16 spin-polarized electrons in a three-dimensional parabolic dot

N = 16 spin-polarized electrons have H = Σ½(pᵢ² + rᵢ²) + ΣV(rᵢⱼ) on ℝ³, in oscillator units, with V = 2/r for each of 120 pair distances r. This is Hooke's atom with ω = 1/4 in atomic units. E is the ground-state energy.

Bounds are rounded outwards (lower ones down, upper ones up), and the constants in the tangent bound in the safe direction. Gaps come from the printed numbers.

Filling shells gives 1 × 1.5 + 3 × 2.5 + 6 × 3.5 + 6 × 4.5 = 57 for V = 0, of which 55.5 is internal. Keeping fractions x of the internal kinetic energy and y of the trap leaves 55.5√(xy).

Tangent: convexity in r² gives 1/r ≥ 3/(2 × 3.6) − r²/(2 × 3.6³). Over 120 pairs that uses 16 × 2/3.6³ ≤ 0.68588 of the trap, so E ≥ 1.5 + 55.5√0.31412 + 360/3.6, at least 132.60.

Pairs: give them 0.15 of the kinetic energy and 0.73 of the trap, as 0.3p²/16 + 0.73r²/32 + 2/r each. Its levels are certified to be at least 0.8900 in odd states. So E ≥ 1.5 + 55.5√(0.85 × 0.27) + 120 × 0.8900 ≥ 134.88. Giving them everything, as Hall and Post do, yields 131.24.

Onsager: centre a countercharge 16 on the centre of mass, ρ = 0, filling a ball of radius 3.55. Its potential is at least 24(1 − ρ²/37.8075)/3.55, and its self-energy is 153.6/3.55. Spreading each electron in a ball of radius 3.55/∛16 costs at most 0.9∛16/3.55. As field energy is positive, ΣV + 0.71526 × ½Σρᵢ² ≥ 2 × (64.901 − 10.221) up to rounding, so E ≥ 1.5 + 55.5√0.28474 + 109.360, at least 140.47.

From above, average the C(10, 6) determinants of least quanta at internal frequency Ω. By relative quanta q, with 1/r in units of √(Ω/2π):
q | pairs | ⟨1/r⟩ | product
1 | 241/4 | 4/3 | 80.333
3 | 95/2 | 1 | 47.500
5 | 49/4 | 5/6 | 10.208
The sum is 138.041, so the energy is 1.5 + 27.75(Ω + 1/Ω) + 110.141√Ω, and Ω = 0.52 gives E ≤ 148.72.

Relative to the shift 148.72 − 57, the gaps are 18% for the tangent, 15% for pairs and 9.0% for Onsager, so 140.47 ≤ E ≤ 148.72.

For other N:
N | free | tangent point | tangent bound | radius | Onsager | Ω | upper
8 | 23 | 3.05 | 43.23 | 3.05 | 44.02 | 0.62 | 47.29
15 | 52.5 | 3.55 | 119.50 | 3.5 | 126.13 | 0.53 | 133.76
17 | 61.5 | 3.65 | 146.18 | 3.6 | 155.39 | 0.51 | 164.26
32 | 141 | 4.35 | 409.36 | 4.3 | 449.23 | 0.42 | 468.57